Ranking 5 shapes of H₅⁴⁺

Shape I: Sites 1–5 are fixed at (0,0,0), (0,0,2), (1,1,1), (1,1,3) and (2,2,4), in units of 2.2/√3.
Shape II: Sites 1–5 are fixed at (0,1,0), (1,0,0), (1,2,0), (2,0,1) and (2,2,1), in units of 2.2/√2.
Shape III: Sites 1–5 are fixed at (0,1,1), (1,0,1), (1,1,0), (2,1,1) and (3,2,1), in units of 2.2/√2.
Shape IV: Sites 1–5 are fixed at (0,1,2), (1,0,1), (2,1,0), (3,2,1) and (4,3,0), in units of 2.2/√3.
Shape V: Sites 1–5 are fixed at (0,2,0), (1,1,1), (2,0,0), (2,2,2) and (3,3,3), in units of 2.2/√3.
Each site holds a proton. An electron in ℝ³ has H = −½Δ − Σ Zᵢ/rᵢ in atomic units, Zᵢ being the 5 charges and rᵢ its distances to them. How do I, II, III, IV and V rank by the ground energy E, and by E + U with the nuclear repulsion U?

Bounds are rounded outwards (lower ones down, upper ones up). Differences and the percentage come from the printed bounds.

First, each one's point group, its repulsion, and the upper bound from an atomic orbital exp(−Zᵢrᵢ) on the best site:
I (Cs): U = 4/2.2 + 2/√(19.36/3) + 2/√(53.24/3) + 1/4.4 + 1/√38.72 is in [3.4682, 3.4683]. Site 3 feels the potential 2/2.2 + 1/2.54 + 1/4.21 ≈ 1.54, and gives E ≤ −1.99.
II (Cs): U = 4/2.2 + 2/√9.68 + 4/√14.52 is in [3.5107, 3.5108]. Site 2 feels the potential 2/2.2 + 1/3.11 + 1/3.81 ≈ 1.49, and gives E ≤ −1.95.
III (C₁): U = 6/2.2 + 1/√9.68 + 1/√14.52 + 1/4.4 + 1/√24.2 is in [3.7416, 3.7417]. Site 4 feels the potential 3/2.2 + 1/3.11 ≈ 1.69, and gives E ≤ −2.12.
IV (C₁): U = 4/2.2 + 3/√(38.72/3) + 1/√(53.24/3) + 1/√(91.96/3) + 1/√38.72 is in [3.2319, 3.2320]. Site 3 feels the potential 2/2.2 + 2/3.59 ≈ 1.47, and gives E ≤ −1.92.
V (Cs): U = 4/2.2 + 3/√(38.72/3) + 1/4.4 + 2/√(91.96/3) is in [3.2417, 3.2418]. Site 2 feels the potential 3/2.2 + 1/4.4 ≈ 1.59, and gives E ≤ −2.03.

By Lieb's monotonicity theorem, E can't fall if none of the 10 distances shrinks.
E(III) ≤ E(I): going from one to the other stretches R₁₂ from 2.2 to 2.54, R₁₄ from 3.11 to 4.21, R₁₅ from 4.92 to 6.22, R₃₄ from 2.2 to 2.54 and R₃₅ from 3.81 to 4.21.
E(III) ≤ E(V): going from one to the other stretches R₁₃ from 2.2 to 3.59, R₁₄ from 3.11 to 3.59, R₁₅ from 4.92 to 5.54, R₃₄ from 2.2 to 3.59 and R₃₅ from 3.81 to 5.54.

Write E = −k²/2. Relative to −½Δ + k²/2, each k/rᵢ has the eigenvalue 1/n on the nth shell of Sturmians (hydrogen orbitals with exponent k) about its site. Raising these to 1/(N+1) past shell N can only strengthen the attraction, and dropping them only weaken it, so finite matrices enclose E (Birman–Schwinger). The table has these enclosures, and how many of the 10 pairs they order.
N | I | II | III | IV | V | by E | by E+U | time
2 | [−2.88, −1.46] | [−2.86, −1.42] | [−2.93, −1.60] | [−2.85, −1.32] | [−2.86, −1.34] | 0 | 0 | 70 ms
4 | [−2.33, −2.04] | [−2.27, −2.07] | [−2.45, −2.22] | [−2.19, −1.87] | [−2.24, −1.94] | 1 | 0 | 0.1 s
6 | [−2.264, −2.200] | [−2.226, −2.185] | [−2.405, −2.358] | [−2.122, −2.054] | [−2.170, −2.099] | 8 | 9 | 0.3 s
9 | [−2.251, −2.236] | [−2.215, −2.202] | [−2.395, −2.382] | [−2.107, −2.088] | [−2.155, −2.138] | 10 | 10 | 2.9 s

With the best bounds above, the differences in E are I − III in [0.131, 0.159], II − I in [0.021, 0.049], V − II in [0.047, 0.077] and IV − V in [0.031, 0.067]. So III < I < II < V < IV. The widest enclosure is 6.9% of the least difference between III and IV, 0.275. Despite a smaller U, I binds the electron better than II. The single orbitals wrongly put V below I and V below II. The differences in E + U are IV − V in [0.021, 0.058], I − IV in [0.073, 0.108], II − I in [0.063, 0.092] and III − II in [0.037, 0.064]. So V < IV < I < II < III. V beats IV although its nuclei repel more.